Exactly solvable pieces for the spin-2 Heisenberg model on the face-centred cubic lattice

Spins 2 sit on the infinite face-centred cubic lattice. Its 3D cell has one site (A), and A(1,0,0) is A shifted by (1,0,0) cells. Each cell's six bonds are equivalent, with J = 1: A–A(1,0,0), A–A(0,1,0), A–A(0,0,1), A–A(1,−1,0), A–A(1,0,1), A–A(0,1,1).
H = Σ J Sᵢ·Sⱼ counts each bond once, with ħ = 1. Bound the ground-state energy per site, e.

Decimal bounds are rounded outwards (lower ones down, upper ones up). Gaps and percentages come from the printed numbers.

Let c be the mean of ⟨S·S⟩ over the bonds. There are 6 bonds per site, so e = 6c. An operator inequality on a small piece, averaged over its symmetry copies, constrains c in any state. Minimizing e under such constraints gives a lower bound. A piece's sites are numbered as listed, and a sum of spins shares its letter with its quantum number.

Single bonds allow −6 ≤ c ≤ 4, so e ≥ −36, with the optimum c = −6.

Stars.
(a) On the twelve-arm star {A, A(1,0,0), A(−1,0,0), A(0,1,0), A(0,−1,0), A(0,0,1), A(0,0,−1), A(1,−1,0), A(−1,1,0), A(1,0,1), A(−1,0,−1), A(0,1,1), A(0,−1,−1)}, K = S₂+…+S₁₃ and T = S₁+K give S₁·K = (1/2)T(T+1) − (1/2)K(K+1) − 3, with minimum −50 at (K, T) = (24, 22) (next −48 at (23, 21), then −46 at (22, 20)). Its twelve bonds give 12c ≥ −50, which the last optimum's −72 violates.
By (a), e = (1/2)(12c) ≥ −25, now at c = −25/6.

Simplices.
(b) On the tetrahedron {A, A(1,0,0), A(0,1,0), A(0,0,−1)}, T = S₁+S₂+S₃+S₄ gives S₁·S₂ + S₁·S₃ + S₁·S₄ + S₂·S₃ + S₂·S₄ + S₃·S₄ = (1/2)T(T+1) − 12, with minimum −12 at T = 0 (next −11 at 1, then −9 at 2). Its six bonds give 6c ≥ −12, which the last optimum's −25 violates.
By (b), e = (6c) ≥ −12, now at c = −2.

Complete multipartite pieces.
(c) On the complete bipartite graph of 2 + 4 sites {A, A(1,0,0), A(0,1,0), A(0,0,−1), A(1,−1,0), A(1,0,1)}, K = S₁+S₂, L = S₃+S₄+S₅+S₆ and T = K+L give K·L = (1/2)T(T+1) − (1/2)L(L+1) − (1/2)K(K+1), with minimum −36 at (K, L, T) = (4, 8, 4) (next −32 at (4, 7, 3)). Its eight bonds give 8c ≥ −36, which the last optimum's −16 satisfies.
They gain nothing, as c = −2 still satisfies the one inequality kept for these pieces.

Pieces with weighted inner bonds.
(d) On the 6-site piece {A, A(1,0,0), A(0,1,0), A(0,0,−1), A(1,−1,0), A(1,0,1)}, K = S₁+S₂, L = S₃+S₄, M = S₅+S₆, N = L+M and T = K+N give 11K·N + 14S₅·S₆ + 14S₃·S₄ + 14S₁·S₂ = (11/2)T(T+1) − (11/2)N(N+1) + 7M(M+1) + 7L(L+1) + (3/2)K(K+1) − 252, with minimum −252 at (K, L, M, N, T) = (0, 0, 0, 0, 0) and (4, 3, 3, 6, 2) (next −250 at (4, 2, 3, 5, 1)), up to swapping like groups of sites. Its eleven bonds, counted with their weights, give 130c ≥ −252, which the last optimum's −260 violates.
By (d), e = (3/65)(130c) ≥ −756/65, now at c = −126/65.

Trial states give upper bounds.
Put A up, reversing with each step along the second or third axis. Then 4 of 6 bonds are antiparallel, so c = −4/3 and e ≤ −8.
On each antiparallel bond, with i up and j down, now apply exp(−2iθ SˣᵢSʸⱼ), and write s = sin θ, u = cos θ. These gates commute, and a partner of spin S shortens a site's mean spin by u^(2S). Summing 2S over a site's partners gives m = 32. With g = uᵐ⁻¹, a gated bond's ⟨S·S⟩ is multiplied by gᵢgⱼ + s(gᵢ + gⱼ), and any other's by u^(2S) for each partner that its ends don't share:
  c = (4/3)u³² − (8/3)u⁶² − (16/3)su³¹
At s = 0.04, c ≈ −1.44602 and e ≤ −8.6761.

Each row keeps the pieces above it, except in the last column. Gaps run from the exact fractions above to the −8.6761 of the gated state, relative to its magnitude.
pieces added | inequalities kept for these pieces (the strongest for each left side) | e ≥ | gap | e ≥ from these and single bonds
single bonds | 2 | −36.0000 | 315% | −36.0000
stars | 1 | −25.0000 | 188% | −25.0000
simplices | 1 | −12.0000 | 38% | −12.0000
complete multipartite pieces | 1 | −12.0000 | 38% | −27.0000
pieces with weighted inner bonds | 2 | −11.6308 | 34% | −11.6308
The last column also rests on:
  for complete multipartite pieces, e = (3/4)(8c) ≥ −27
Of the inequalities kept in all rows together, one isn't printed above, as no bound in the table needs it.

So −11.6308 ≤ e ≤ −8.6761.